Raising a lower bound a few operators at a time: 5 electrons in 5 orbitals of Cu(CO)N⁻ with its Cu–N bond stretched to 1.75 Å

Cu(CO)N⁻, linear at the metal, with its Cu–N bond stretched from 1.55 to 1.75 Å. Bond lengths in Å: C–O 1.15. We keep 5 electrons in 5 localized ROHF/def2-SVP orbitals of the doublet, and freeze the other 46. Filled in the mean field: 1 = σ(Cu–C), 2 = σ(Cu–N). Half filled: 3 = π*(C–O). Empty: 4 = σ*(C–Cu–N), 5 = p(N).

Let a_p and b_p remove an up and a down electron from orbital p, and E_pq = a_p†a_q + b_p†b_q. Then H = Σ h_pq E_pq + ½ Σ (pq|rs) (E_pq E_rs − δ_qr E_ps) is defined by these rounded integrals, with h_pq = h_qp and (pq|rs) = (qp|rs) = (rs|pq). Any others are set to zero. That can drop small repulsion integrals. With that and the rounding, this H is only a model of the active space. Energies are in millihartree.
h11 = −1873, h22 = −1805, h33 = −1221, h44 = −1016, h55 = −1287, h12 = −27, h14 = −120, h24 = −68, h35 = −25
(11|11) = 614, (11|22) = 206, (11|33) = 436, (11|44) = 325, (11|55) = 192, (22|22) = 721, (22|33) = 197, (22|44) = 361, (22|55) = 587, (33|33) = 404, (33|44) = 264, (33|55) = 188, (44|44) = 321, (44|55) = 314, (55|55) = 669
(13|13) = 66, (14|14) = 46, (15|15) = 2, (23|23) = 5, (24|24) = 60, (25|25) = 64, (34|34) = 12, (35|35) = 25, (45|45) = 11
(11|12) = −6, (11|14) = 105, (11|24) = −26, (11|35) = −53, (22|12) = −8, (22|14) = −24, (22|24) = 129, (22|35) = 68, (33|12) = −4, (33|14) = 61, (33|24) = −15, (33|35) = −48, (44|14) = 11, (44|24) = 14, (44|35) = 4, (55|12) = −8, (55|14) = −16, (55|24) = 117, (55|35) = 79
(12|14) = −4, (12|24) = −5, (13|15) = −11, (13|25) = 3, (13|34) = 7, (13|45) = −5, (14|24) = −5, (14|35) = −18, (15|34) = −3, (23|25) = 15, (23|34) = −3, (23|45) = 4, (24|35) = 22, (25|45) = 21

E₀ is the lowest energy of this finite-basis H for N↑ = 3 up and N↓ = 2 down electrons. Write u_p = a_p†a_p and d_p = b_p†b_p for the occupations. ⟨H⟩ is linear in the moments, the expectation values of normal-ordered products, which make up the reduced density matrices (RDMs). As H is real, we can take the state to be real, so that a product and its adjoint have the same moment. Minimizing ⟨H⟩ over all values of the moments that meet a chosen set of necessary conditions is a semidefinite program, and gives a lower bound (the variational 2-RDM method, or bootstrap).

The N-representability conditions that we impose are:
- Sum rules: ⟨(N↑ − 3)X⟩ = ⟨(N↓ − 2)X⟩ = 0, where X is 1, a_p†a_q or b_p†b_q.
- Box bounds: a product of occupations has a moment between 0 and 1, and any other moment is within ±0.5.
- ⟨A†A⟩ ≥ 0 for each single operator A that is a product of one or two creators or annihilators.
- The square O†O has ⟨O†O⟩ ≥ 0 for every real combination O of the operators in a chosen basis, so that their moment matrix ⟨A†B⟩ is positive semidefinite. It has a block for each way of changing N↑ and N↓: a†a (with b†b and 1), a†b, b†a, aa, ba, bb, a†a†, a†b†, b†b†, a, b, a† and b†. Complete blocks give the P (pair), Q (hole pair) and G (particle–hole) conditions.

This H is small enough to diagonalize, so we do that first. To make a trial state, we take the main kets of the exact lowest state, and optimize and round their amplitudes. This trial state, which we don't normalize, gives an upper bound. In its kets, pq creates the singlet pair a_p†b_q† + a_q†b_p†, pp creates a_p†b_p†, and a lone p creates a_p†.
ψ = 200|11 22 3⟩ − 14|11 55 3⟩ + 9|11 22 5⟩ − 8|11 24 5⟩ − 7|11 44 3⟩ − 6|22 44 3⟩ + 4|11 33 5⟩ + 3|14 22 5⟩ − 2|22 33 5⟩ + 2|22 34 1⟩ − |11 24 3⟩ − |12 44 3⟩
Its energy is U ≈ −5233.866, and its correlation energy, counted from its first ket, is 10.9. The orbitals hold 2.00, 1.98, 0.99, 0.01 and 0.02 electrons. By the gap we mean U minus the lower bound, and by a gain or loss a rise or fall of the lower bound. We also solve with complete blocks beforehand, and use that bound and E₀ to judge our progress and decide when to stop.

We start with the operators that come nearest to annihilating ψ, those whose ⟨A†A⟩ in ψ is under 0.2 times its average over all states with this number and spin:
Block a†a: all but the constant, u1, u2, u3, a4†a1, a4†a2, a4†a3, a5†a1, a5†a2, a5†a3, d1, d2, b3†b1, b3†b2, b4†b1, b4†b2, b5†b1 and b5†b2
Block a†b: all but a4†b1, a4†b2, a5†b1 and a5†b2
Block b†a: all but b3†a1, b3†a2, b3†a3, b4†a1, b4†a2, b4†a3, b5†a1, b5†a2 and b5†a3
Block aa: all but a2a1, a3a1 and a3a2
Block ba: all but b1a1, b2a1, b1a2, b2a2, b1a3 and b2a3
Block bb: all but b2b1
Block a†a†: all but a4†a5†
Block a†b†: all but a4†b3†, a4†b4†, a4†b5†, a5†b3†, a5†b4† and a5†b5†
Block b†b†: all but b3†b4†, b3†b5† and b4†b5†
Block a: a4, a5
Block b: b3, b4, b5
Block a†: a1†, a2†, a3†
Block b†: b1†, b2†
The bound is then −5538.

At each step we look for single operators or small groups that would rule out the current minimizer, and shortlist them, mainly by cheap estimates that use ψ. We try each candidate by solving again, and keep the one that raises the bound most per operator. Those that we show or work through are picked afterwards: the winner, and a sample that favours large gains and violations. Choices are made before rounding, and ties or very near ties are broken arbitrarily. Gains, losses and computed bounds follow from the rounded gaps, so a very small gain or loss shows as zero. Moments, matrix entries, weights and other diagnostics are each rounded from unrounded values, so they can disagree in the last digits, or show as zero when small. Numbers are computed in floating point unless they are called proved. Proved bounds are rounded outwards, and the windows between them come from the printed numbers, as do percentages. By the minimizer we mean the optimal moments, taken near their analytic centre if they aren't unique.

In tables, O combines the new operators, and perhaps some already in the basis, so that its square has a negative average at the minimizer.

Steps 1 to 5, showing only what we keep:
step | gap | add | O | ⟨O†O⟩ | in ψ | gain
1 | 304 | b2a2 | b4a2 − b2a4 − 0.7 b2a2 | −0.91 | 0.49 | 123
2 | 181.3 | a5†a3 | a1†a4 + b1†b4 − 0.8 a5†a3 | −1.0 | 0.59 | 66.4
3 | 114.9 | a4†b4† | a1†b1† − a1†b2† + 0.8 a4†b4† | −1.0 | 0.58 | 59.0
4 | 55.9 | b3†b1 | a1†a5 − 0.9 a3†a4 − 0.8 b3†b1 | −0.90 | 0.61 | 22.4
5 | 33.5 | a5†b5† | a1†b1† + 0.5 a5†b5† | −0.29 | 0.25 | 8.3

The dual solution is a certificate: it writes ⟨H⟩ as the bound plus nonnegative terms, such as weighted squares. A term's slack is its value in ψ, so the slacks add up to the gap and show where the bound, or ψ, falls short. In a tight certificate, an operator's square can therefore have a large weight only if the operator nearly annihilates ψ. A certificate's split into squares isn't unique, so squares that we quote in different places can come from different splits. If a square averages to −v at the minimizer, forcing it up to zero should raise the bound by about kv²/2, where k is its stiffness. A new operator often gains more than that, since it allows other squares too. One extra solve gives the stiffness of every square: 1/k = gᵀ(∇²Φ)⁻¹g, where g is the gradient of that average with respect to the independent moments, and Φ = −μ Σ log det is the interior-point solver's barrier, summed over the blocks and scalar inequalities, at the central path's point with μ = gap/200.

Step 6. The gap is 25.15. We try 25 candidates, and show 8.
Slack in each block or other part of the certificate, leaving out any that rounds to zero: box bounds 6.0, a†a 8.4, a†b 1.3, b†a 0.1, ba 3.6, bb 0.1, a†a† 0.3, a†b† 5.4.
Terms with most slack, taking at most one from each block: the square of a2†a4 + 0.85 b2†b4 − 0.69 b1†b4 − 0.59 a1†a4 + … with weight 108 has 3.7; the square of a2†b2† + a1†b1† + 0.19 a4†b1† + 0.18 a4†b4† + … with weight 234 has 3.7.
The off-diagonal moments that lower the minimizer's energy most, relative to ψ, are ⟨d2a2†a4⟩ = −0.09 (−0.01 in ψ; coefficient 258 in ⟨H⟩, counting every term with this moment), ⟨d1a3†a5⟩ = 0.20 (0.04 in ψ; coefficient −106 in ⟨H⟩) and ⟨u2b2†b4⟩ = −0.06 (−0.01 in ψ; coefficient 258 in ⟨H⟩).
add | lowest eigenvector of the enlarged matrix | eigenvalue −v | eigenvector's square in ψ | k | kv²/2 | gain
a4†a3 | 0.6 b1†b5 + 0.6 b2†b3 − 0.5 a4†a3 + 0.2 a4†a5 + … | −0.41 | 0.23 | 280 | 24 | 6.14
d1 | 0.6 b1†b4 − 0.4 a3†a5 − 0.4 u5 + 0.2 d1 + … | −0.021 | 0.032 | 1600 | 0.35 | 0.93
a4†b1 | 0.9 a3†b5 + 0.4 a4†b1 + 0.2 a2†b4 − 0.1 a1†b4 + … | −0.24 | 0.17 | 470 | 14 | 4.22
a4†b2 | 0.8 a3†b3 + 0.4 a4†b2 − 0.2 a2†b4 − 0.2 a2†b2 + … | −0.19 | 0.18 | 320 | 5.8 | 2.71
a5†b1 | 0.6 a2†b3 − 0.4 a5†b4 − 0.4 a3†b1 − 0.3 a5†b1 + … | −0.034 | 0.051 | 790 | 0.46 | 1.39
b1a3 | 0.8 b5a4 − 0.5 b1a3 + 0.3 b1a5 − 0.2 b3a4 + … | −0.25 | 0.19 | 330 | 10 | 3.63
b2a3 | 0.8 b3a4 − 0.4 b2a3 + 0.3 b2a5 − 0.1 b4a5 + … | −0.23 | 0.17 | 370 | 10 | 2.79
a4†b5† | 0.9 a3†b1† − 0.4 a4†b5† + 0.1 a2†b5† + 0.05 a1†b5† + … | −0.22 | 0.16 | 530 | 13 | 3.28
We keep a4†a3, which moves an electron from π*(C–O) to σ*(C–Cu–N).

Step 7. The gap is 19.01. We try 30 candidates, and show 8.
(a) The minimizer has ⟨u5d1⟩ = 0.105 (0.01 in ψ), ⟨u2d3⟩ = 0.063 (0.00 in ψ), ⟨u5d3⟩ = 0.062 (0.00 in ψ), ⟨u2⟩ = 0.951, ⟨u5⟩ = 0.11, ⟨d1⟩ = 0.935, ⟨d3⟩ = 0.070, ⟨u2u5⟩ = 0.060, ⟨u2d1⟩ = 0.923 and ⟨d1d3⟩ = 0.008. For O = d1 + d3 − 0.9 u2 − 0.8 u5,
⟨O†O⟩ = ⟨d1⟩ + ⟨d3⟩ + 0.81⟨u2⟩ + 0.64⟨u5⟩ + 2⟨d1d3⟩ − 1.8⟨u2d1⟩ − 1.6⟨u5d1⟩ − 1.8⟨u2d3⟩ − 1.6⟨u5d3⟩ + 1.44⟨u2u5⟩ = 1.846 (diagonal) − 1.940 (cross terms) = −0.094, against 0.015 in ψ.
Adding u2 and d1 would give the enlarged matrix the lowest eigenvalue −0.054, whose eigenvector's square has stiffness 1100, which suggests a gain of 1.6. They gain 11.05, and separately they gain 0.16 and 0.89.
(b) The minimizer has ⟨u3b1†b4⟩ = −0.072 (−0.01 in ψ; coefficient 122 in ⟨H⟩), ⟨a3†b1†b4a5⟩ = 0.07 (0.01 in ψ; coefficient −36 in ⟨H⟩), ⟨d4a3†a5⟩ = 0.005 (0.000 in ψ; coefficient 8 in ⟨H⟩), ⟨u3d1⟩ = 0.85, ⟨u3d4⟩ = 0.004 and ⟨u5d4⟩ = 0.014. For O = b4a3 − 0.6 b4a5 + 0.1 b1a3,
⟨O†O⟩ = ⟨u3d4⟩ + 0.36⟨u5d4⟩ + 0.01⟨u3d1⟩ − 1.2⟨d4a3†a5⟩ + 0.2⟨u3b1†b4⟩ − 0.12⟨a3†b1†b4a5⟩ = 0.0040 + 0.0050 + 0.0085 − 0.0060 − 0.0144 − 0.0084 = −0.0113, against 0.0090 in ψ.
Adding b1a3 would give eigenvalue −0.021 and stiffness 1800, so we expect 0.40. It gains 0.84.
Gains from other candidates: a5†a2 → 1.13; d1 → 0.89; d1 and d2 → 9.10; a5†b1 → 1.43; b2a3 → 0.14; a5†b3† → 2.78.
We keep u2 and d1. To see why u2 and d1 go together, note that u2|11 22 3⟩ = d1|11 22 3⟩. So this ket of ψ is annihilated by u2 − d1. Its square averages to 0.009 in ψ, against 1.0 for u2 alone. The new certificate has d1 in the square of d3 + 0.84 d1 − 0.82 u2 + 0.31 a1†a4 + …, with weight 283, and its cross terms with d1 supply 148 of the coefficient 210 of ⟨d1a1†a4⟩ in ⟨H⟩.

Step 8. The gap is 7.96. We try 29 candidates, and show 7.
Slack by part: a†a 3.5, a†b 0.6, ba 1.1, bb 0.3, a†a† 0.1, a†b† 2.4.
Off the diagonal, the energy is lowered most by ⟨a2†b2†b4a4⟩ = −0.07 (−0.03 in ψ; coefficient 120 in ⟨H⟩), ⟨a1†b1†b4a4⟩ = −0.07 (−0.03 in ψ; coefficient 92 in ⟨H⟩), ⟨a1†a4⟩ = 0.008 (0.001 in ψ; coefficient −240 in ⟨H⟩) and ⟨a3†b1†b4a5⟩ = 0.06 (0.01 in ψ; coefficient −36 in ⟨H⟩).
The minimizer has ⟨u3d1⟩ = 0.982 (0.993 in ψ). For A = a3†b1† and B = a4†b3†,
⟨A†A⟩ = 1 − ⟨u3⟩ − ⟨d1⟩ + ⟨u3d1⟩ = 0.0005
⟨A†B⟩ = ⟨a3†b1†b3a4⟩ = −0.039, ⟨B†B⟩ = 1 − ⟨u4⟩ − ⟨d3⟩ + ⟨u4d3⟩ = 0.99
So O = A + 0.04B has ⟨O†O⟩ = −0.0010, against 0.0011 in ψ.
Adding a4†b3† would give eigenvalue −0.0019 and stiffness 29000, so we expect 0.05. It gains 0.19.
Other candidates:
add | eigenvector | −v | in ψ | k | kv²/2 | gain
a4†a1 | 0.9 b1†b4 − 0.4 b2†b4 − 0.2 a3†a5 + 0.07 a4†a1 + … | −0.0051 | 0.0049 | 30000 | 0.39 | 0.91
a5†a2 | 0.5 b2†b3 + 0.5 b1†b3 + 0.5 b2†b5 + 0.1 a5†a2 + … | −0.012 | 0.0047 | 4800 | 0.35 | 0.75
b5†b2 | 0.8 a2†a5 − 0.3 a1†a5 + 0.3 b1†b3 + 0.08 b5†b2 + … | −0.0042 | 0.0055 | 9200 | 0.08 | 0.14
a5†b1 | 0.6 a3†b4 + 0.6 a1†b3 − 0.4 a2†b3 + 0.1 a5†b1 + … | −0.0079 | 0.0074 | 5800 | 0.18 | 0.27
b1a1 | 0.8 b4a4 − 0.6 b3a5 − 0.1 b5a5 + 0.09 b1a1 + … | −0.0076 | 0.0043 | 17000 | 0.49 | 0.92
a5†b3† | 0.6 a2†b2† − 0.6 a1†b1† + 0.4 a2†b1† + 0.1 a5†b3† + … | −0.013 | 0.0083 | 3100 | 0.26 | 1.38
We keep a5†b3†, which puts a pair into π*(C–O) and p(N).

Step 9. The gap is 6.58. We try 30 candidates, and show 8.
Terms with most slack: the square of a1†b1† + 0.8 a2†b2† − 0.14 a2†b1† + 0.13 a1†b4† + … with weight 374 has 1.7; the square of b2†b4 + 0.96 a2†a4 − 0.94 d3 − 0.85 d1 + … with weight 161 has 1.6; the square of b4a4 + 0.96 b5a5 + 0.17 b3a5 + 0.15 b2a2 + … with weight 143 has 0.44.
(a) The minimizer has ⟨a2†b2†b4a4⟩ = −0.07 (−0.03 in ψ; coefficient 120 in ⟨H⟩). For A = b2†b4, B = a3†a5, C = a4†a2 and D = a5†a3,
⟨A†A⟩ = ⟨d4⟩ − ⟨d2d4⟩ = 0.0056
⟨A†B⟩ = ⟨a3†b4†b2a5⟩ = −0.0008, ⟨B†B⟩ = ⟨u5⟩ − ⟨u3u5⟩ = 0.011
⟨A†C⟩ = ⟨a2†b2†b4a4⟩ = −0.071, ⟨B†C⟩ = ⟨a2†a3†a5a4⟩ = −0.061, ⟨C†C⟩ = ⟨u2⟩ − ⟨u2u4⟩ = 0.99
⟨A†D⟩ = ⟨a3†b2†b4a5⟩ = −0.045, ⟨B†D⟩ = 0, ⟨C†D⟩ = −⟨a2†a5†a4a3⟩ = 0.00, ⟨D†D⟩ = ⟨u3⟩ − ⟨u3u5⟩ = 0.98
So O = A + 0.5B + 0.1C + 0.05D has ⟨O†O⟩ = −0.0049, against 0.0031 in ψ.
Adding a4†a2 would give eigenvalue −0.0065 and stiffness 17000, so we expect 0.36. It gains 1.26.
(b) The minimizer has ⟨u5d1⟩ = 0.019 (0.011 in ψ) and ⟨a3†b1†b4a5⟩ = 0.06 (0.01 in ψ; coefficient −36 in ⟨H⟩). For A = b1†a5 and B = b4†a3,
⟨A†A⟩ = ⟨u5⟩ − ⟨u5d1⟩ = 0.0006
⟨A†B⟩ = −⟨a3†b1†b4a5⟩ = −0.058, ⟨B†B⟩ = ⟨u3⟩ − ⟨u3d4⟩ = 0.98
So O = A + 0.06B has ⟨O†O⟩ = −0.0028, against 0.0021 in ψ.
Adding b4†a3 would give eigenvalue −0.0034 and stiffness 23000, so we expect 0.13. It gains 0.22.
(c) The minimizer has ⟨a1†b1†b4a4⟩ = −0.060 (−0.030 in ψ; coefficient 92 in ⟨H⟩) and ⟨u1u4⟩ = 0.0056 (0.0029 in ψ). For A = a1†a4 and B = b4†b1,
⟨A†A⟩ = ⟨u4⟩ − ⟨u1u4⟩ = 0.00314
⟨A†B⟩ = ⟨a1†b1†b4a4⟩ = −0.0596, ⟨B†B⟩ = ⟨d1⟩ − ⟨d1d4⟩ = 0.99
So O = A + 0.06B has ⟨O†O⟩ = −0.00045, against 0.0012 in ψ.
Adding b4†b1 would give eigenvalue −0.0036 and stiffness 18000, so we expect 0.12. It gains 0.66.
Gains from other candidates: the constant → 0.15; u1 → 0.09; a5†a2 → 0.44; b4†b2 → 1.04; b1a1 → 0.54.
We keep a4†a2, which moves an electron from σ(Cu–N) to σ*(C–Cu–N). Note that b2†b4|11 44 3⟩ = a4†a2|11 22 3⟩. These kets have amplitudes −7 and 200 in ψ, so they cancel in b2†b4 + 0.035 a4†a2. Its square averages to 0.0016 in ψ, against 0.0028 for b2†b4 alone.

Step 10. The gap is 5.32. We try 24 candidates.
Off the diagonal, the energy is lowered most by ⟨d2a2†a4⟩ = −0.020 (−0.007 in ψ; coefficient 258 in ⟨H⟩), ⟨a1†b1†b4a4⟩ = −0.060 (−0.030 in ψ; coefficient 92 in ⟨H⟩) and ⟨a2†b2†b4a4⟩ = −0.054 (−0.035 in ψ; coefficient 120 in ⟨H⟩).
As a check, we then solve for each operator not yet in block a†a, with these gains: the constant → 0.19; u1 → 0.05; u3 → 0.11; a4†a1 → 0.71; a5†a1 → 0.03; a5†a2 → 0.35; d2 → 0.19; b3†b2 → 0.07; b4†b1 → 0.51; b4†b2 → 0.60; b5†b1 → 0.06; b5†b2 → 0.17.
And for each not yet in block a†b: a4†b1 → 0.13; a4†b2 → 0.13; a5†b1 → 0.09; a5†b2 → 0.03.
And for each not yet in block b†a: b3†a1 → 0.00; b3†a2 → 0.00; b3†a3 → 0.00; b4†a1 → 0.00; b4†a2 → 0.00; b4†a3 → 0.11; b5†a1 → 0.00; b5†a2 → 0.00; b5†a3 → 0.00.
And for each not yet in block ba: b1a1 → 0.52; b2a1 → 0.04; b1a2 → 0.02; b1a3 → 0.17; b2a3 → 0.00.
And for each not yet in block bb: b2b1 → 0.18.
And for each not yet in block a†a†: a4†a5† → 0.06.
And for each not yet in block a†b†: a4†b3† → 0.15; a4†b5† → 0.03; a5†b4† → 0.42.
The best of these is also the best of our candidates. We keep a4†a1, which moves an electron from σ(Cu–C) to σ*(C–Cu–N).

Step 11. The gap is 4.61. We try 28 candidates, and show 8.
Slack by part: a†a 2.42, a†b 0.45, b†a 0.03, ba 0.37, bb 0.23, a†a† 0.02, a†b† 1.09.
Terms with most slack: the square of d3 − 0.88 b2†b4 + 0.81 d1 − 0.79 u2 + … with weight 232 has 1.0; the square of a1†b1† + 0.69 a2†b2† + 0.11 a1†b2† + 0.09 a2†b1† + … with weight 437 has 0.7.
The minimizer has ⟨b1†b2†b5b3⟩ = −0.06 (0.00 in ψ; coefficient 6 in ⟨H⟩). For A = b1†b3, B = a2†a5 and C = b5†b2,
⟨A†A⟩ = ⟨d3⟩ − ⟨d1d3⟩ = 0.003
⟨A†B⟩ = ⟨a2†b3†b1a5⟩ = −0.0015, ⟨B†B⟩ = ⟨u5⟩ − ⟨u2u5⟩ = 0.009
⟨A†C⟩ = ⟨b1†b2†b5b3⟩ = −0.062, ⟨B†C⟩ = ⟨a2†b2†b5a5⟩ = −0.078, ⟨C†C⟩ = ⟨d2⟩ − ⟨d2d5⟩ = 0.99
So O = A + 0.7B + 0.1C has ⟨O†O⟩ = −0.0081, against 0.0032 in ψ.
Adding b5†b2 would give eigenvalue −0.0068 and stiffness 9000, so we expect 0.21. It gains 0.28.
Other candidates:
add | eigenvector | −v | in ψ | k | kv²/2 | gain
1 | 0.4 b2†b4 − 0.4 d1 − 0.3 d4 + 0.6 + … | −0.00073 | 0.00053 | 130000 | 0.03 | 0.26
a5†a2 | 0.7 b2†b5 − 0.5 a3†a4 + 0.4 b1†b3 + 0.1 a5†a2 + … | −0.0066 | 0.0025 | 11000 | 0.24 | 0.41
b3†b2 | 0.9 b1†b5 − 0.3 a2†a5 + 0.2 a3†a4 − 0.07 b3†b2 + … | −0.0033 | 0.0048 | 6800 | 0.04 | 0.08
b4†b2 | 0.8 a2†a4 + 0.4 b2†b4 + 0.3 a3†a5 + 0.06 b4†b2 + … | −0.0023 | 0.00087 | 44000 | 0.12 | 0.53
a4†b2 | 0.8 a2†b4 + 0.3 a2†b2 + 0.3 a4†b4 − 0.05 a4†b2 + … | −0.0015 | 0.00066 | 37000 | 0.04 | 0.09
b2b1 | b5b3 + 0.06 b2b1 − 0.06 b4b2 + … | −0.0039 | 0.0039 | 15000 | 0.11 | 0.21
a5†b4† | 0.9 a3†b1† − 0.2 a3†b2† − 0.2 a3†b4† − 0.06 a5†b4† + … | −0.0024 | 0.0013 | 33000 | 0.10 | 0.26
We keep b4†b2, which moves an electron from σ(Cu–N) to σ*(C–Cu–N).

Step 12. The gap is 4.08. We try 27 candidates, and show 8.
add | eigenvector | −v | in ψ | k | kv²/2 | gain
a5†a2 | 0.7 b2†b5 − 0.5 a3†a4 + 0.4 b1†b3 + 0.1 a5†a2 + … | −0.0067 | 0.0023 | 10000 | 0.22 | 0.41
d2 | 0.6 d2 + 0.4 u5 − 0.3 d1 − 0.3 u2 + … | −0.0028 | 0.00091 | 30000 | 0.12 | 0.34
b5†b1 | 0.8 b2†b3 + 0.4 a3†a4 − 0.2 b5†b4 − 0.06 b5†b1 + … | −0.0023 | 0.0044 | 9300 | 0.02 | 0.08
b5†b2 | 0.7 a2†a5 + 0.7 b1†b3 − 0.2 a1†a5 + 0.1 b5†b2 + … | −0.0070 | 0.0039 | 9100 | 0.22 | 0.33
a4†b1 | 0.7 a1†b4 + 0.4 a3†b3 − 0.4 a3†b5 − 0.06 a4†b1 + … | −0.0025 | 0.0014 | 15000 | 0.05 | 0.14
b3†a1, b3†a2, b4†a3 | b1†a5 − 0.1 b4†a5 − 0.09 b3†a4 − 0.09 b2†a3 + … | −0.0033 | 0.0022 | 28000 | 0.15 | 0.27
b1a1 | b4a4 − 0.2 b3a5 − 0.1 b2a4 + 0.05 b1a1 + … | −0.0025 | 0.00080 | 92000 | 0.29 | 0.37
a5†b4† | 0.9 a3†b1† + 0.3 a5†b2† − 0.2 a3†b2† − 0.06 a5†b4† + … | −0.0024 | 0.0011 | 31000 | 0.09 | 0.27
We keep a5†a2, which moves an electron from σ(Cu–N) to p(N). Note that b2†b5|11 55 3⟩ = a5†a2|11 22 3⟩. These kets have amplitudes −14 and 200 in ψ, so they cancel in b2†b5 + 0.07 a5†a2. Its square averages to 0.000006 in ψ, against 0.0048 for b2†b5 alone.

Step 13. The gap is 3.67. We try 26 candidates, and show 8.
Off the diagonal, the energy is lowered most by ⟨d2a2†a4⟩ = −0.015 (−0.007 in ψ; coefficient 258 in ⟨H⟩), ⟨a1†b1†b4a4⟩ = −0.050 (−0.030 in ψ; coefficient 92 in ⟨H⟩) and ⟨a2†b2†b4a4⟩ = −0.050 (−0.035 in ψ; coefficient 120 in ⟨H⟩).
add | eigenvector | −v | in ψ | k | kv²/2 | gain
d2 | 0.7 d2 − 0.4 d1 + 0.3 u5 − 0.3 u2 + … | −0.0022 | 0.00095 | 32000 | 0.08 | 0.22
b4†b1 | 0.7 a1†a4 − 0.6 a3†a5 + 0.2 b1†b4 + 0.07 b4†b1 + … | −0.0031 | 0.0020 | 12000 | 0.06 | 0.30
b5†b1 | 0.7 a3†a4 + 0.4 b2†b3 − 0.3 a1†a5 − 0.03 b5†b1 + … | −0.00061 | 0.0023 | 28000 | 0.01 | 0.03
b5†b2 | 0.7 a2†a5 + 0.6 b1†b3 − 0.3 a1†a5 + 0.08 b5†b2 + … | −0.0031 | 0.0016 | 14000 | 0.07 | 0.11
a5†b1, a5†b2 | 0.9 a3†b4 + 0.3 a1†b3 + 0.2 a2†b5 − 0.2 a3†b2 + … | −0.0027 | 0.0010 | 10000 | 0.04 | 0.09
b1a1 | b4a4 − 0.2 b3a5 − 0.06 b4a2 + 0.05 b1a1 + … | −0.0025 | 0.00079 | 79000 | 0.25 | 0.33
a4†b3† | a3†b1† + 0.2 a3†b4† + 0.1 a1†b3† + 0.03 a4†b3† + … | −0.00090 | 0.00059 | 110000 | 0.04 | 0.09
a5†b4† | 0.8 a3†b1† + 0.4 a5†b2† − 0.2 a3†b4† − 0.06 a5†b4† + … | −0.0021 | 0.0010 | 31000 | 0.07 | 0.20
We keep b1a1, which takes a pair from σ(Cu–C). Note that b4a4|22 44 3⟩ = b1a1|11 22 3⟩. These kets have amplitudes −6 and 200 in ψ, so they cancel in b4a4 + 0.03 b1a1. Its square averages to 0.0013 in ψ, against 0.0021 for b4a4 alone. The new certificate has b1a1 in the square of b4a4 + 0.22 b5a5 − 0.15 b2a4 + 0.05 b1a1 + …, with weight 211, and its cross terms with b1a1 supply 19 of the coefficient 92 of ⟨a1†b1†b4a4⟩ in ⟨H⟩.

Step 14. The gap is 3.34. We try 25 candidates, and show 8.
Terms with most slack: the square of d3 + 0.83 d1 − 0.81 u2 − 0.66 u5 + … with weight 331 has 0.8; the square of a1†b1† + 0.62 a2†b2† + 0.11 a1†b2† − 0.09 a4†b1† + … with weight 381 has 0.34; the square of a2†b2 + 0.73 a1†b2 − 0.38 a4†b4 − 0.38 a1†b1 + … with weight 74 has 0.20.
add | eigenvector | −v | in ψ | k | kv²/2 | gain
1 | 0.4 d1 − 0.3 b1†b2 + 0.3 d5 − 0.6 + … | −0.00067 | 0.00033 | 120000 | 0.03 | 0.20
d2 | 0.6 d2 + 0.4 u5 − 0.4 d1 + 0.3 b1†b2 + … | −0.0020 | 0.00093 | 31000 | 0.06 | 0.20
b4†b1 | 0.7 a3†a5 − 0.6 a1†a4 − 0.2 a2†a4 − 0.06 b4†b1 + … | −0.0026 | 0.0019 | 13000 | 0.04 | 0.24
b5†b2 | 0.7 a2†a5 + 0.5 b1†b3 − 0.4 a1†a5 + 0.08 b5†b2 + … | −0.0034 | 0.0016 | 13000 | 0.08 | 0.12
b4†a3 | b1†a5 − 0.2 b2†a5 − 0.1 b2†a3 + 0.06 b4†a3 + … | −0.0024 | 0.0015 | 34000 | 0.10 | 0.11
b1a2 | 0.8 b5a5 + 0.3 b3a5 + 0.3 b1a4 + 0.015 b1a2 + … | −0.00011 | 0.00050 | 120000 | <0.01 | 0.00
b2b1 | 0.8 b5b3 − 0.4 b4b2 + 0.4 b4b1 + 0.04 b2b1 | −0.0013 | 0.0011 | 68000 | 0.06 | 0.11
a5†b4† | 0.9 a3†b1† + 0.4 a5†b2† − 0.2 a3†b4† − 0.06 a5†b4† + … | −0.0023 | 0.0013 | 33000 | 0.09 | 0.20
We keep b4†b1, which moves an electron from σ(Cu–C) to σ*(C–Cu–N). Note that a1†a4|22 44 3⟩ = b4†b1|11 22 3⟩. These kets have amplitudes −6 and 200 in ψ, so they cancel in a1†a4 + 0.03 b4†b1. Its square averages to 0.00025 in ψ, against 0.0011 for a1†a4 alone.

Step 15. The gap is 3.10. We try 25 candidates, and show 9.
add | eigenvector | −v | in ψ | k | kv²/2 | gain
a5†b4† | 0.9 a3†b1† + 0.4 a5†b2† − 0.2 a3†b4† − 0.06 a5†b4† + … | −0.0023 | 0.0012 | 32000 | 0.08 | 0.19
1 | 0.4 b1†b2 − 0.3 u2 − 0.3 d1 + 0.6 + … | −0.00074 | 0.00051 | 83000 | 0.02 | 0.19
d2 | 0.6 d2 + 0.4 b1†b2 + 0.4 u5 − 0.3 u2 + … | −0.0019 | 0.00092 | 33000 | 0.06 | 0.19
b5†b2 | 0.7 a2†a5 + 0.6 b1†b3 − 0.3 a1†a5 + 0.08 b5†b2 + … | −0.0029 | 0.0015 | 14000 | 0.06 | 0.10
a5†b2 | 0.5 a3†b4 − 0.4 a1†b5 − 0.4 a3†b2 − 0.09 a5†b2 + … | −0.0011 | 0.00043 | 7000 | <0.01 | 0.01
b3†a1 | b1†a5 + 0.2 b1†a3 + 0.1 b5†a4 + 0.022 b3†a1 + … | −0.00046 | 0.00043 | 94000 | 0.01 | 0.01
b4†a3 | b1†a5 − 0.2 b2†a5 − 0.1 b2†a3 + 0.06 b4†a3 + … | −0.0023 | 0.0014 | 36000 | 0.10 | 0.11
b2b1 | 0.8 b5b3 − 0.5 b4b2 + 0.3 b4b1 + 0.04 b2b1 | −0.0013 | 0.0012 | 73000 | 0.06 | 0.12
a4†b5† | 0.9 a3†b1† + 0.2 a1†b3† + 0.2 a3†b4† − 0.017 a4†b5† + … | −0.00026 | 0.00047 | 130000 | <0.01 | 0.02
We keep a5†b4†, which puts a pair into σ*(C–Cu–N) and p(N).

Step 16. The gap is 2.911. We try 25 candidates, and show 6.
add | eigenvector | −v | in ψ | k | kv²/2 | gain
1 | 0.3 u4 + 0.3 u2 − 0.3 b1†b2 − 0.6 + … | −0.0010 | 0.00042 | 53000 | 0.027 | 0.188
d2 | 0.6 d2 − 0.3 u2 + 0.3 u5 + 0.3 b1†b2 + … | −0.0022 | 0.00068 | 27000 | 0.065 | 0.188
b5†b2 | 0.7 a2†a5 + 0.5 b1†b3 − 0.3 a1†a5 + 0.07 b5†b2 + … | −0.0029 | 0.0014 | 14000 | 0.059 | 0.109
a4†b1 | 0.6 a1†b4 − 0.4 a4†b4 + 0.4 a3†b3 − 0.06 a4†b1 + … | −0.0015 | 0.0011 | 26000 | 0.029 | 0.097
a5†b2 | 0.5 a3†b2 − 0.5 a3†b4 − 0.4 a2†b3 + 0.08 a5†b2 + … | −0.00092 | 0.00043 | 9000 | 0.004 | 0.013
b3†a1 | b1†a5 + 0.3 b1†a3 + 0.08 b5†a4 + 0.021 b3†a1 + … | −0.00042 | 0.00036 | 69000 | 0.006 | 0.011
We keep the constant.

With 17 operators added, the bound is −5236.589 and the gap is 2.723. We stop here to keep the program small.

To judge what completing one block would gain, we can add up kv²/2 over the negative eigenvectors that it would have at the last minimizer:
block | lowest eigenvalue | Σ kv²/2 | gain
a†a | −0.0026 | 0.10 | 0.178
a†b | −0.0014 | 0.041 | 0.135
b†a | −0.00055 | 0.007 | 0.012
aa | 0.0011 | 0 | 0.000
ba | −0.0015 | 0.047 | 0.114
bb | −0.0010 | 0.047 | 0.088
a†a† | −0.0010 | 0.029 | 0.048
a†b† | −0.0015 | 0.10 | 0.200
b†b† | 0.0009 | 0 | 0.000
Completing every block, which gives all of P, Q and G, would leave a gap of 2.056. Adding the T1 and T2 conditions as well, ⟨O†O + OO†⟩ ≥ 0 for every cubic O, would leave 0.282.

To see which of the first 15 choices still matter, we take each out of the final basis in turn:
operators | gain when added | loss if removed now
b2a2 | 123 | 1.20
a5†a3 | 66.4 | 2.79
a4†b4† | 59.0 | 1.87
b3†b1 | 22.4 | 2.96
a5†b5† | 8.3 | 2.08
a4†a3 | 6.14 | 6.13
u2, d1 | 11.05 | 6.74
a5†b3† | 1.38 | 0.70
a4†a2 | 1.26 | 0.76
a4†a1 | 0.71 | 0.29
b4†b2 | 0.53 | 0.55
a5†a2 | 0.41 | 0.31
b1a1 | 0.33 | 0.267
b4†b1 | 0.24 | 0.226
a5†b4† | 0.19 | 0.190

The sum-of-squares certificate for the conditions that we chose, rounded to rational numbers and verified in exact arithmetic, proves E₀ ≥ −5236.590. These are some of its main squares:
weight | operator | slack
532 | a1†b1† + 0.16 a1†b4† + 0.1 a3†b3† + 0.07 a4†b1† + … | 0.20
435 | a2†b2† + 0.08 a5†b5† + 0.05 a4†b4† − 0.04 a1†b4† + … | 0.10
414 | d3 + 0.88 d1 − 0.61 u2 − 0.58 u5 + … | 0.72
208 | b4a4 + 0.44 b5a5 + 0.08 b2a2 − 0.07 b4a2 + … | 0.09
187 | b2†b4 + 0.85 a2†a4 − 0.31 b1†b4 − 0.17 d1 + … | 0.11
165 | b5a5 + 0.32 b2a4 + 0.24 b3a5 + 0.2 b4a2 + … | 0.06
Since a1†b1† puts an electron into the nearly full σ(Cu–C), it nearly annihilates ψ, and its square averages to only 0.0010 there.

With the trial state, we have proved −5236.590 ≤ E₀ ≤ −5233.866, a window of 2.724, or 25% of ψ's correlation energy. Our earlier diagonalization gave E₀ ≈ −5234.148, so the lower bound is off by 2.442 and the upper by 0.282.